Orientation of ¹¹⁴Cd³²S in 6 kV/cm

Treat ¹¹⁴Cd³²S as a rigid linear rotor with B = 3.963 GHz. A static field of 6 kV/cm acts on its dipole of 5.74 D (B3LYP/def2-TZVPPD). The coupling is 0.5034 GHz per D·kV/cm. In units of B, rounded, with constants dropped and nuclear spin ignored,

H = J² − 4.37 cos θ,

where θ is the angle between axis and field. The angular momentum J has projection M = 0 on the field. Bound the lowest energy E in this sector, and its ⟨cos θ⟩. All claims are about this model, not about experiment.

Bounds, including derived ones and the tabulated min U and max U, are rounded outwards (lower ones down, upper ones up). Slacks come from the printed numbers.

Put c = cos θ and write the state's θ dependence as f(c). Then H takes f to −(1 − c²)f″ + 2cf′ + (−4.37c)f. Dropping the derivatives gives E ≥ −4.37, from c = 1. The field-free state f = 1 has ⟨c⟩ = 0 and ⟨c²⟩ = 1/3, so E ≤ 0.000.

For f = exp(∫W dc) the local energy is

U = −4.37c + 2cW − (1 − c²)(W′ + W²),

and Barta's inequalities put E between its least and greatest values on [−1, 1]. The least is concave in W, so finding a good polynomial W is a convex problem.

W = 1.2 gives U = −1.44 − 1.97c + 1.44c², with minimum −2.114 at c = 0.68.

W = 1.462 − 0.268c gives U ≈ −1.86944 − 0.66237c + 1.26162c² − 0.78363c³ + 0.07182c⁴, with minima −1.9809 at c = 0.41 and −1.9820 at c = 1.

W = 1.5535 − 0.4624c + 0.12c² gives U ≈ −1.950962 − 0.066323c + 0.439508c² − 0.845701c³ + 0.572254c⁴ − 0.110976c⁵ + 0.0144c⁶, with minima −1.95399 at c = 0.1 and −1.95425 at c = 0.84.

In the table, Ritz's upper bound uses a polynomial f of one degree more than W. Degree 25 gives E ≤ −1.94464706, which is 1.94 below the field-free state's energy. Slack is the distance from min U up to that bound, relative to 1.94. The moments are those of the dual optimum, an uncertified distribution on the lowest points of U.

degree of W | min U | slack | max U | Ritz | ⟨c⟩ | ⟨c²⟩ | time
0 | −2.12 | 9.0% | 2.0 | −1.71 | 0.669 | 0.447 | 30 ms
1 | −1.982 | 1.9% | 1.0 | −1.933 | 0.656 | 0.514 | 50 ms
2 | −1.9543 | 0.50% | 0.1 | −1.94446 | 0.656 | 0.524 | 70 ms
3 | −1.9482 | 0.18% | −0.4 | −1.9446457 | 0.656 | 0.527 | 90 ms
5 | −1.94522 | 0.030% | −1.27 | −1.94464706 | 0.656 | 0.528 | 100 ms
7 | −1.94476 | 0.0058% | −1.69 | −1.94464706 | 0.656 | 0.528 | 200 ms
10 | −1.9446564 | 0.00048% | −1.908 | −1.94464706 | 0.656 | 0.528 | 500 ms

The state of degree 25 has ⟨c⟩ = 0.656 and ⟨c²⟩ = 0.528. Altogether −1.9446564 ≤ E ≤ −1.94464706, or about −7.707 GHz for ¹¹⁴Cd³²S. Barta's lower bound is closer than Ritz's upper one at degree 0. The constant W = 4.37/2 would make U flat, and the bound exact, if the cos²θ coupling were W² ≈ 4.77 in place of 0.

E is concave in the coupling x = 4.37 of cos θ, with slope −⟨cos θ⟩. Lower bounds on either side (each from its own W), with the Ritz bound at x (rounded up), therefore enclose the slope. W of degree 0 gives E ≥ −0.37 at x = 1.37 and E ≥ −4.26 at 7.37, so (−0.37 + 1.94)/3 ≤ ⟨cos θ⟩ ≤ (−1.94 + 4.26)/3, or 0.52 ≤ ⟨cos θ⟩ ≤ 0.78. W of degree 1 gives E ≥ −1.35 at x = 3.37 and E ≥ −2.66 at 5.37, so (−1.35 + 1.94)/1 ≤ ⟨cos θ⟩ ≤ (−1.94 + 2.66)/1, or 0.59 ≤ ⟨cos θ⟩ ≤ 0.72. W of degree 10 gives E ≥ −1.924993 at x = 4.34 and E ≥ −1.964358 at 4.4, so (−1.924993 + 1.944647)/0.03 ≤ ⟨cos θ⟩ ≤ (−1.944647 + 1.964358)/0.03, or 0.6551 ≤ ⟨cos θ⟩ ≤ 0.6571. The mean dipole of ¹¹⁴Cd³²S along the field is between 3.760 and 3.772 D.

Gaps and ratios use the printed bounds unless stated. Intermediate decimals and uncertified values are each rounded from full precision. The final lower bound is the table's at degree 10.